Twisting H₄³⁺

In shape I: Nucleus 1 (charge 1) is at (0,0,1.75); nucleus 2 (charge 1) is at (0,0,−1.75); nucleus 3 (charge 1) is at height z = 3.15, 3.5 from the z axis, at azimuth 0°; nucleus 4 (charge 1) is at height z = −3.15, 3.5 from the z axis, at azimuth 0°. They are held fixed. The last azimuths are increased by 60° in II, 120° in III and 180° in IV. An electron in ℝ³ has H = −½Δ − Σ Zᵢ/rᵢ in atomic units, Zᵢ being the 4 charges and rᵢ its distances to them. How do I, II, III and IV rank by the ground energy E, and by E + U with the nuclear repulsion U?

Bounds are rounded outwards (lower ones down, upper ones up). Differences and the percentage come from the printed bounds.

First, each one's point group, its repulsion, and the upper bound from an atomic orbital exp(−Zᵢrᵢ) on the best site:
I (C₂v): U = 1/3.5 + 2/√14.21 + 2/√36.26 + 1/6.3 is in [1.307138, 1.307139]. Site 1 feels the potential 1/3.5 + 1/3.77 + 1/6.02 ≈ 0.717, and gives E ≤ −1.21.
II (C₂): U = 1/3.5 + 2/√14.21 + 2/√36.26 + 1/√51.94 is in [1.287163, 1.287164]. Site 1 is as in I.
III (C₂): U = 1/3.5 + 2/√14.21 + 2/√36.26 + 1/√76.44 is in [1.262785, 1.262786]. Site 1 is as in I.
IV (C₂h): U = 1/3.5 + 2/√14.21 + 2/√36.26 + 1/√88.69 is in [1.254593, 1.254594]. Site 1 is as in I.

By Lieb's monotonicity theorem, E can't fall if none of the 6 distances shrinks.
E(I) ≤ E(II): going from one to the other stretches R₃₄ from 6.3 to 7.21.
E(II) ≤ E(III): going from one to the other stretches R₃₄ from 7.21 to 8.74.
E(III) ≤ E(IV): going from one to the other stretches R₃₄ from 8.74 to 9.42.

Write E = −k²/2. Relative to −½Δ + k²/2, each k/rᵢ has the eigenvalue 1/n on the nth shell of Sturmians (hydrogen orbitals with exponent k) about its site. Raising these to 1/(N+1) past shell N can only strengthen the attraction, and dropping them only weaken it, so finite matrices enclose E (Birman–Schwinger). The table has these enclosures, and how many of the 6 pairs they order.
N | I | II | III | IV | by E | by E+U | time
2 | [−2.02, −0.78] | [−2.02, −0.78] | [−2.02, −0.77] | [−2.02, −0.77] | 0 | 0 | 80 ms
4 | [−1.42, −1.12] | [−1.42, −1.10] | [−1.42, −1.09] | [−1.42, −1.08] | 0 | 0 | 80 ms
6 | [−1.327, −1.245] | [−1.324, −1.239] | [−1.321, −1.229] | [−1.319, −1.225] | 0 | 0 | 0.2 s
8 | [−1.308, −1.271] | [−1.305, −1.267] | [−1.300, −1.261] | [−1.298, −1.259] | 0 | 1 | 0.4 s
12 | [−1.299, −1.286] | [−1.295, −1.282] | [−1.290, −1.277] | [−1.288, −1.275] | 0 | 5 | 3.5 s

N = 12 leaves open III/IV in E + U. The ground state is invariant under its point group, and the same shells give a floor ρ under the second invariant level. So an invariant Gaussian trial function with variance σ² has Temple's E ≥ ⟨H⟩ − σ²/(ρ − ⟨H⟩).
III: 226 functions (7.4 s) give E ≤ ⟨H⟩ ≤ −1.2848062 and σ² ≤ 2.13×10⁻⁵; with ρ = −1.05, E(III) ≥ −1.2848062 − 2.13×10⁻⁵/0.2348062 ≥ −1.284897.
IV: 164 functions (6.2 s) give E ≤ ⟨H⟩ ≤ −1.2828965 and σ² ≤ 2.06×10⁻⁵; with ρ = −1.04, E(IV) ≥ −1.2828965 − 2.06×10⁻⁵/0.2428965 ≥ −1.282982.

With the best bounds above, the differences in E are II − I in [0.000, 0.017] (0 by Lieb), III − II in [0.000, 0.011] (0 by Lieb) and IV − III in [0.00182, 0.00201]. So I ≤ II ≤ III < IV. The widest enclosure is 431% of the least difference between I and IV, 0.003018. The differences in E + U are III − IV in [0.00619, 0.00637], II − III in [0.014, 0.025] and I − II in [0.002, 0.020]. So IV < III < II < I.